Band bottom of a body-centred cubic array of quantum dots with space group Im3̄m

A particle in the infinite continuum has H = −∇²/(4π²) + V. The cell is spanned by perpendicular vectors of length 1, with the extra translation (1/2, 1/2, 1/2). With centres in fractional coordinates, V = −1.5 in a ball of radius 0.3 centred at (0, 0, 0); and V = 0 elsewhere. Bound its least energy E₀.

Bounds are rounded outwards (lower ones down, upper ones up), and each term in a sum's upper bound is rounded up. Percentage widths come from the printed numbers.

The balls fill f = 2×(4π/3)×0.3³ ≈ 0.2262 of the cell. So ⟨V⟩ ≈ −0.3393, its variance is σ² ≈ 0.3938, and −1.5 ≤ E₀ ≤ −0.339. Wave vectors are listed in the reciprocal basis, so exp(2πi G·r) is periodic for integers G = (h, j, l) with h + j + l even, and |G|² = h² + j² + l². The ground state is periodic, and every wave but the constant has kinetic energy t = |G|² ≥ 2. Temple's bound is ⟨V⟩ − σ²/(2 − 1.5 − ⟨V⟩) ≥ −0.809. Capping all those t at 2 lowers H to 2 + V minus 2 times the projector on the constant. So E is a lower bound if 2 + V − E is positive, with harmonic mean at least 2. At E = −0.611 that mean is 1/(0.2262/1.111 + 0.7738/2.611) ≈ 2.0002.

The Fourier coefficients are V(G) = V f F S, where F = 3(sin x − x cos x)/x³ at x = 2π|G| × radius, and S is the mean of exp(−2πi G·r) over the centres. Let w sum |V(G)|² over a set of equivalent G, so that by Parseval the w total σ². Off the constant, H ≥ t − 1.5, so by the Schur complement any E below 0.5 with Σ w/(t − 1.5 − E) ≤ ⟨V⟩ − E is a lower bound. Try E = −0.604, with F and w calculated from unrounded values:

G | count | t | x | F | S | w | w/(t − 0.896) ≤
(1, 1, 0) | 12 | 2 | 2.67 | 0.448 | 1 | 0.2770 | 0.2510
(2, 0, 0) | 6 | 4 | 3.77 | 0.138 | 1 | 0.0131 | 0.0043
(2, 1, 1) | 24 | 6 | 4.62 | −0.017 | 1 | 0.000795 | 0.0002
(2, 2, 0) | 12 | 8 | 5.33 | −0.077 | 1 | 0.00827 | 0.0012
(3, 1, 0) | 24 | 10 | 5.96 | −0.085 | 1 | 0.01976 | 0.0022
(2, 2, 2) | 8 | 12 | 6.53 | −0.066 | 1 | 0.00396 | 0.0004
(3, 2, 1) | 48 | 14 | 7.05 | −0.037 | 1 | 0.00771 | 0.0006
(4, 0, 0) | 6 | 16 | 7.54 | −0.010 | 1 | 6.43×10⁻⁵ | 0.0001

The remaining 0.0631, or 16% of σ², has t ≥ 18 and adds at most 0.0037. The total, 0.2637, is under ⟨V⟩ − E ≥ 0.2647, so E₀ ≥ −0.604, which beats −0.611.

In real space, cut out a ball of radius 0.433 around each dot, with a free (Neumann) wall, which can only lower the energy. These don't overlap, and H ≥ 0 between them. At E = −0.656 the radial solution sin(qr)/r has q ≈ 5.772, no node, and u′/u ≈ −4.27 at r = 0.3. The outer solution, with decay rate 5.089 and no slope at the wall, has the lower value −4.28 there. Joined, they make a positive u with Hu ≥ Eu, so E₀ ≥ −0.656, which is no better than −0.604.

Now keep all waves below t = Λ, and write [g] for a function's matrix in them. Schur's bound subtracts ([V²] − [V]²)/(Λ − 1.5 − E) from [V]. Capping the kinetic energy at Λ replaces [V] by [1/(Λ + V − E)]⁻¹ − Λ + E, since a positive g is at least [1/g]⁻¹. Either way, E is a lower bound if t plus that matrix has no eigenvalue below E.

waves | Λ | Ritz (upper) | Schur | capped | width/(⟨V⟩ − E₀) | time
1 | 2 | −0.33 | −0.68 | −0.62 | 146% | 4 ms
13 | 4 | −0.520 | −0.581 | −0.566 | 23% | 4 ms
55 | 10 | −0.532 | −0.547 | −0.546 | 7.0% | 15 ms
141 | 18 | −0.5367 | −0.5413 | −0.5411 | 2.2% | 27 ms
381 | 34 | −0.5376 | −0.5393 | −0.5393 | 0.86% | 0.2 s
959 | 62 | −0.53791 | −0.53862 | −0.53861 | 0.35% | 1.9 s

So −0.53861 ≤ E₀ ≤ −0.53791. The table's percentages take ⟨V⟩ − E₀ as 0.19861. From 141 waves on, the width falls about as Λ^−1.5. The Ritz state has kinetic energy 0.24, and 52% of its weight in the balls, which fill 23%.

Second-order perturbation theory has Σw/t ≈ 0.1385 + 0.0033 + 0.0001 + 0.0010 + 0.0020 + 0.0003 + 0.0006 + 4×10⁻⁶, plus at most 0.0036. Its energy, in [−0.489, −0.485], is provably too high.

At other strengths:

V scaled by | ⟨V⟩ | capped, one wave | E₀ from 381 waves
−1 | 0.339 | 0.206 | [0.2326, 0.2336]
0.25 | −0.085 | −0.099 | [−0.0949, −0.0948]
1 | −0.339 | −0.611 | [−0.5393, −0.5376]
4 | −1.357 | −4.592 | [−4.187, −4.171]